Building Bazley's bound for ¹Σ⁺, ³Σ⁺ and ³Π in LiHe₃⁷⁺ (line with spacings R, 2R and R, R = 1 bohr)

Two electrons move in the continuum around fixed nuclei: He(1), Li, He(2) and He(3) lie on a line in that order, with spacings R, 2R and R, where R = 1. In atomic units Ĥ = h₁ + h₂ + 1/r₁₂, with h = −∇²/2 − 2/r_He(1) − 3/r_Li − 2/r_He(2) − 2/r_He(3). Energies omit the nuclear repulsion, 4/1 + 6/1 + 6/2 + 4/3 + 6/3 + 4/4 ≈ 17.333. The point group is C∞v, of whose rotations about the z axis only multiples of 45° are used to sort the states. In each of the sectors ¹Σ⁺ (totally symmetric), ³Σ⁺ and ³Π (transforming like x), the levels are E₀ ≤ E₁ ≤ …, with each multiplet counted once. Which configurations carry the lower bound on E₀?

Bounds are rounded outwards (lower ones down, upper ones up). Gaps and percentages come from the printed numbers.

The states of h below −2.59 are counted by the eigenvalues above 1 of its Birman–Schwinger kernel. Expanding that in 1540 Sturmians, with a bound on the rest, shows that eigenvalue number 16 is at most 0.992, so there are only 15: 7×σ + 3×π + δ. Gaussian orbitals |i⟩ approximate those, and 2×π + 3×σ more, marked °, allow for correlation. Bounds on their residuals prove h ≥ Σ eᵢ|i⟩⟨i| − 2.59(1 − P), where P projects on all 22. These are the main ones used below, with their radius about the centre of charge, their mean inverse distance from each kind of centre (which shows where they sit) and their e:

orbital | √⟨r²⟩ | ⟨1/r_He(1)⟩ | ⟨1/r_Li⟩ | ⟨1/r_He(2)⟩ | ⟨1/r_He(3)⟩ | e
1σ | 1.15 | 1.15 | 2.92 | 0.48 | 0.32 | −8.254
2σ | 1.58 | 0.32 | 0.46 | 1.94 | 1.40 | −6.299
3σ | 1.83 | 2.03 | 1.21 | 0.42 | 0.34 | −5.429
4σ | 1.85 | 0.44 | 0.61 | 1.12 | 1.49 | −4.612
1π | 1.6 | 0.72 | 0.95 | 0.50 | 0.35 | −4.058
5σ | 1.8 | 0.51 | 0.85 | 0.89 | 0.63 | −3.624
2π | 1.9 | 0.43 | 0.52 | 0.79 | 0.65 | −3.446
7σ | 2.4 | 0.42 | 0.51 | 0.57 | 0.57 | −2.818
3π | 2.3 | 0.56 | 0.55 | 0.52 | 0.51 | −2.694
4π° | 1.8 | 0.66 | 1.12 | 0.58 | 0.41 | −2.210
8σ° | 2.0 | 0.76 | 2.09 | 0.76 | 0.64 | −2.195
9σ° | 2.3 | 0.55 | 0.90 | 1.07 | 1.63 | −1.885
5π° | 2.1 | 0.46 | 0.63 | 0.92 | 0.64 | −1.765
10σ° | 1.9 | 1.43 | 1.23 | 0.54 | 0.61 | −0.935

Without repulsion a configuration has its bare energy, the sum of its e. A state with an electron outside P is only known to lie above −8.254 − 2.59 = −10.844, a ceiling on every bound from these orbitals. Bazley's projection restores part of the repulsion: by Cauchy–Schwarz, 1/r₁₂ is at least the operator that is (Q r₁₂ Q)⁻¹ on a set Q of configurations and 0 elsewhere, so that replacement lowers every level. A bound is set either by an eigenvalue of the matrix inside Q or by something left outside. Q starts from the lowest configuration. Each later step adds the lowest one outside if that holds the bound down, and otherwise the one that gains most at that step. The first few give a certificate: with their bare energies D on a diagonal and a rounded matrix M ≥ Q r₁₂ Q, completing squares in D + M⁻¹ − x leaves as many negative ones as there are eigenvalues below x. That is done with the exact M⁻¹ and shown rounded, without terms under 0.0005, and rounding M and x can leave it a little below the table's row for the same configurations. The conclusions use each table's last row, and not these short certificates.

¹Σ⁺ has 10·11/2 (σ⊗σ) + 5·6/2 (π⊗π) + 1·2/2 (δ⊗δ) = 71 configurations. From above, 256 correlated Gaussians give −14.8108, which leaves 1.6972 to recover from bare (1σ)².

added to Q | its bare energy | bound set by | E₀ ≥ | recovered
(1σ)² | −8.254 − 8.254 = −16.508 | Q's matrix | −15.164 | 79.2%
1σ 5σ | −8.254 − 3.624 = −11.878 | Q's matrix | −15.139 | 80.7%
1σ 4σ | −8.254 − 4.612 = −12.866 | Q's matrix | −15.120 | 81.8%
1σ 8σ° | −8.254 − 2.195 = −10.449 | Q's matrix | −15.097 | 83.1%
1σ 3σ | −8.254 − 5.429 = −13.683 | Q's matrix | −15.073 | 84.6%
1σ 9σ° | −8.254 − 1.885 = −10.139 | Q's matrix | −15.059 | 85.4%
(3σ)² | −5.429 − 5.429 = −10.858 | Q's matrix | −15.048 | 86.0%
all 71 |  | Q's matrix | −14.981 | 90.0%

For the first three, with x = −15.122:

rows of M | rows of M⁻¹, to four decimals | diagonal of D + M⁻¹ − x
0.745  −0.174  −0.130 | 1.3970  0.1546  0.1066 | 0.0110
−0.174  1.932  −0.521 | 0.1546  0.5661  0.1281 | 3.8101
−0.130  −0.521  2.459 | 0.1066  0.1281  0.4394 | 2.6954

The quadratic form is about 3.810(v₂ + 0.041v₁ + 0.034v₃)² + 2.691(v₃ + 0.038v₁)² + 0.0009v₁². Outside Q nothing is below 1σ 2σ at −14.553, so E₀ ≥ −15.122, against the table's −15.120.

³Σ⁺ has 10·9/2 (σ⊗σ) + 5·4/2 (π⊗π) = 55 configurations. From above, 256 correlated Gaussians give −14.1059, which leaves 0.4471 to recover from bare 1σ 2σ.

added to Q | its bare energy | bound set by | E₀ ≥ | recovered
1σ 2σ | −8.254 − 6.299 = −14.553 | Q's matrix | −14.148 | 90.6%
1σ 4σ | −8.254 − 4.612 = −12.866 | Q's matrix | −14.137 | 93.0%
2σ 3σ | −6.299 − 5.429 = −11.728 | Q's matrix | −14.131 | 94.4%
1σ 3σ | −8.254 − 5.429 = −13.683 | Q's matrix | −14.130 | 94.6%
3σ 4σ | −5.429 − 4.612 = −10.041 | Q's matrix | −14.130 | 94.6%
2σ 10σ° | −6.299 − 0.935 = −7.234 | Q's matrix | −14.129 | 94.8%
1σ 7σ | −8.254 − 2.818 = −11.072 | Q's matrix | −14.128 | 95.1%
all 55 |  | Q's matrix | −14.126 | 95.5%

For the first three, with x = −14.134:

rows of M | rows of M⁻¹, to four decimals | diagonal of D + M⁻¹ − x
2.48  −0.46  −0.34 | 0.4240  0.0781  0.0462 | 0.0050
−0.46  2.48  0.03 | 0.0781  0.4177  0.0046 | 1.6857
−0.34  0.03  3.07 | 0.0462  0.0046  0.3308 | 2.7368

The quadratic form is about 2.737(v₃ + 0.017v₁ + 0.002v₂)² + 1.686(v₂ + 0.046v₁)² + 0.0007v₁². Outside Q nothing is below 1σ 3σ at −13.683, so E₀ ≥ −14.134, against the table's −14.131.

³Π has 10·5 (σ⊗π) + 5·1 (π⊗δ) = 55 configurations. From above, 256 correlated Gaussians give −11.5567, which leaves 0.7553 to recover from bare 1σ 1π.

added to Q | its bare energy | bound set by | E₀ ≥ | recovered
1σ 1π | −8.254 − 4.058 = −12.312 | 1σ 2π | −11.700 | 81.0%
1σ 2π | −8.254 − 3.446 = −11.700 | Q's matrix | −11.633 | 89.9%
1σ 4π° | −8.254 − 2.210 = −10.464 | Q's matrix | −11.615 | 92.3%
1π 5σ | −4.058 − 3.624 = −7.682 | Q's matrix | −11.611 | 92.8%
1σ 5π° | −8.254 − 1.765 = −10.019 | Q's matrix | −11.609 | 93.1%
1σ 3π | −8.254 − 2.694 = −10.948 | Q's matrix | −11.607 | 93.3%
3σ 1π | −5.429 − 4.058 = −9.487 | Q's matrix | −11.605 | 93.6%
all 55 |  | Q's matrix | −11.587 | 96.0%

For the first three, with x = −11.616:

rows of M | rows of M⁻¹, to four decimals | diagonal of D + M⁻¹ − x
1.464  −0.316  −0.323 | 0.7373  0.1016  0.1463 | 0.0413
−0.316  2.395  −0.071 | 0.1016  0.4321  0.0379 | 0.3481
−0.323  −0.071  1.677 | 0.1463  0.0379  0.6261 | 1.7781

The quadratic form is about 1.778(v₃ + 0.082v₁ + 0.021v₂)² + 0.347(v₂ + 0.284v₁)² + 0.0013v₁². Outside Q nothing is below 1σ 3π at −10.948, so E₀ ≥ −11.616, against the table's −11.615.

Taking out of the full Q every configuration with an orbital of one symmetry lowers the bounds by:

orbitals | ¹Σ⁺ | ³Σ⁺ | ³Π
σ | 1.527 (to bare (1σ)²) | 0.427 (to bare 1σ 2σ) | 0.725 (to bare 1σ 1π)
π | 0.030 | under 0.001 | 0.725 (to bare 1σ 1π)
δ | under 0.001 | unused | 0.002

The full bounds took 26 s. In the vector that attains each (uncertified), the slack comes from the projected repulsion and from replacing h by e. Those two parts reach from the unrounded bound up to that vector's own true energy, and so need not add up to the gap to the Gaussians' upper bound. That gap is also given relative to the ionization energy (the ion's ground energy, from a separate trial function, less this level's upper bound: −8.243 + 14.810 = 6.567 for ¹Σ⁺, −8.243 + 14.105 = 5.862 for ³Σ⁺, −8.243 + 11.556 = 3.313 for ³Π).

sector | leading weights | true − projected repulsion | ⟨h₁ + h₂⟩ − bare | gap
¹Σ⁺ | (1σ)² 0.979, 1σ 3σ 0.0076, 1σ 4σ 0.0033 | 1.6203 − 1.4513 = 0.1690 | 0.0259 | 0.1702 (2.6%)
³Σ⁺ | 1σ 2σ 0.994, 1σ 4σ 0.0024, 1σ 3σ 0.0021 | 0.4220 − 0.4200 = 0.0020 | 0.0179 | 0.0201 (0.34%)
³Π | 1σ 1π 0.899, 1σ 2π 0.090, 1σ 4π° 0.0067 | 0.6686 − 0.6506 = 0.0180 | 0.0199 | 0.0303 (0.91%)